TM gap above band 1 of a hexagonal photonic crystal of round rods, with plane group p31m

Light in the plane of an infinite crystal obeys −∇²E = (2πν)² εE, for the field perpendicular to the plane, where ν is 1 over the vacuum wavelength. The cell is spanned by two unit vectors 120° apart. With centres in fractional coordinates, ε = 12 in discs of radius 0.06 centred at (0, 0.8), (0.2, 0.2) and (0.8, 0); ε = 12 in discs of radius 0.04 centred at (0, 1/3), (1/3, 0) and (2/3, 2/3); and ε = 1 elsewhere. Bound max ν₁(k) and min ν₂(k) over the Brillouin zone.

Bounds, including that on |k|, are rounded outwards (lower ones down, upper ones up). So are the percentages that bound gap/midgap, which come from the printed bounds on ν.

Wave vectors are listed in the reciprocal basis, so exp(2πi G·r) is periodic for integers G = (h, j), and |G|² = (4/3)[h² + hj + j²]. The discs fill f = 3×π×0.06²/(√3/2) ≈ 0.03918 and 3×π×0.04²/(√3/2) ≈ 0.01741 of the cell. So ε has mean 1.622 and Fourier coefficients 11 × Σ f F S, where F = 2J₁(x)/x at x = 2π|G| × radius, and S is the mean of exp(−2πi G·r) over the centres. These are the first few, with each entry calculated from unrounded values:

G | G² | x | F | S | coefficient
(1, 0) | 4/3 | 0.44, 0.29 | 0.976, 0.990 | 0.539, 0 | 0.227
(1, 1) | 4 | 0.75, 0.50 | 0.931, 0.969 | −0.064 + 0.438i, −0.5 − 0.866i | −0.118 + 0.015i
(2, 0) | 16/3 | 0.87, 0.58 | 0.908, 0.958 | −0.206, 0 | −0.081
(2, 1) | 28/3 | 1.15, 0.77 | 0.843, 0.928 | −0.436 + 0.709i, 0 | −0.159 + 0.258i
(3, 0) | 12 | 1.31, 0.87 | 0.801, 0.908 | −0.206, 1 | 0.103
(2, 2) | 16 | 1.51, 1.01 | 0.741, 0.879 | −0.436 + 0.709i, −0.5 + 0.866i | −0.224 + 0.372i
(3, 1) | 52/3 | 1.57, 1.05 | 0.722, 0.869 | −0.064 + 0.438i, 0 | −0.020 + 0.136i

Write [g] for a function's matrix in the kept plane waves. Ritz's method, with [ε], gives upper bounds. By Cauchy–Schwarz, multiplication by a positive g is at least the operator that is [1/g]⁻¹ on those waves and 0 on the rest. Apply that to g = c − ε, with a constant c > 12. The omitted waves then decouple and see ε = c. So replacing [ε] by c − [1/g]⁻¹ gives lower bounds, so long as each omitted wave has |k + G|² ≥ cν².

For example, at k = (1/2, 0) keep the two waves with |k + G|² = 1/3, the next having 1. The better standing wave puts 0.0566 + 0.0206 of its square in the discs, so ν₁² ≤ (1/3)/(0.0772×12 + 0.9228×1), or ν₁ ≤ 0.425. For ν = 0.265, c ≈ 14.24, and the replacement's larger eigenvalue is c − 1/(0.0772×0.44643 + 0.9228×0.075529) ≈ 4.640, at most |k|²/ν² ≈ 4.747. So ν₁ ≥ 0.265 there.

Symmetry and time reversal leave 1/12 of the zone, a triangle with corners Γ = (0, 0), M = (1/2, 0) and K = (1/3, 1/3). There |k| ≤ 0.6667, so c = (least omitted |G| − 0.6667)²/0.77², rounded down, serves up to ν = 0.77. Where a coarse search puts the edges:

waves | next G² | c | ν₁ at K | ν₂ at M | time
13 | 16/3 | 4.55 | ≤ 0.460, no lower bound | ≤ 0.483, no lower bound | 4 ms
43 | 52/3 | 20.6 | [0.399, 0.452] | [0.433, 0.478] | 13 ms
121 | 48 | 66.1 | [0.4415, 0.4484] | [0.4689, 0.4748] | 66 ms
349 | 388/3 | 193 | [0.4464, 0.4476] | [0.47318, 0.47406] | 0.9 s

With 349 waves, the symmetry points and corners have:

k | vacuum ν² | ν₁ | ν₂
Γ | 0, 4/3 (×6) | [0.000, 0.001] | [0.714, 0.717]
M | 1/3 (×2) | [0.408, 0.410] | [0.473, 0.475]
K | 4/9 (×3) | [0.446, 0.448] | [0.538, 0.540]

The quadratic form is convex in k. So on a triangle, the top Ritz value in the centre's lowest state is greatest at a corner, and bounds ν₁ from above. Five triangles give ν₁ ≤ 0.4775:

corners | its ν there
Γ, M, (1/6, 1/6) | 0.0344, 0.4457, 0.2587
(1/6, 1/6), (1/3, 1/12), (1/4, 1/4) | 0.2605, 0.3379, 0.3809
(1/4, 1/4), (1/3, 1/12), (1/3, 5/24) | 0.3789, 0.3391, 0.4099
(1/4, 1/4), (1/3, 5/24), K | 0.3863, 0.4086, 0.4734
(1/3, 1/12), M, K | 0.3551, 0.4202, 0.4775

For ν₂, take the lower-bound form, replace it by its tangent in k at the centre, and add a large penalty, of rank one, on its own lowest state there. The least eigenvalue is then at most ν₂², and concave in k, so it's least at a corner. Five triangles give ν₂ ≥ 0.4381:

corners | its ν there
Γ, (1/4, 0), (1/6, 1/6) | 0.7060, 0.6198, 0.6083
(1/6, 1/6), (1/3, 1/12), K | 0.6059, 0.5391, 0.4789
(1/4, 0), (1/3, 1/12), (1/6, 1/6) | 0.6209, 0.5402, 0.6128
(1/4, 0), M, (1/3, 1/12) | 0.6150, 0.4381, 0.5437
(1/3, 1/12), M, K | 0.5288, 0.4504, 0.4929

Now bisect the worst cell repeatedly, each half keeping its parent's bound if that is better.

triangles | max ν₁ ≤ | min ν₂ ≥ | gap/midgap ≥ | time
1 + 1 | 0.5056 | 0.4176 | not proved | 0.4 s
5 + 5 | 0.4775 | 0.4381 | not proved | 2.3 s
20 + 20 | 0.4481 | 0.4718 | 5.1% | 9.0 s
80 + 80 | 0.4476 | 0.4731 | 5.5% | 35 s

So 0.4476 < ν < 0.4731 has no TM mode. Conversely ν₁ ≥ 0.4464 at K and ν₂ ≤ 0.47406 at M, which encloses both edges and limits the ratio to 6.1%. Before rounding, the cutoff's uncertainty in those two levels makes up nearly all of the enclosures' combined width. Those two Ritz states hold 63% and 41% of their electric energy where ε = 12.

TE modes fill this gap: band 1 runs from 0 at Γ to above 0.614 at K.

With 151 waves and other sizes:

radius | max ν₁ | min ν₂
0.045, 0.025 | [0.509, 0.519] | [0.516, 0.523]
0.055, 0.035 | [0.462, 0.471] | [0.484, 0.492]
0.065, 0.045 | [0.420, 0.428] | [0.451, 0.458]
0.075, 0.055 | [0.384, 0.390] | [0.420, 0.426]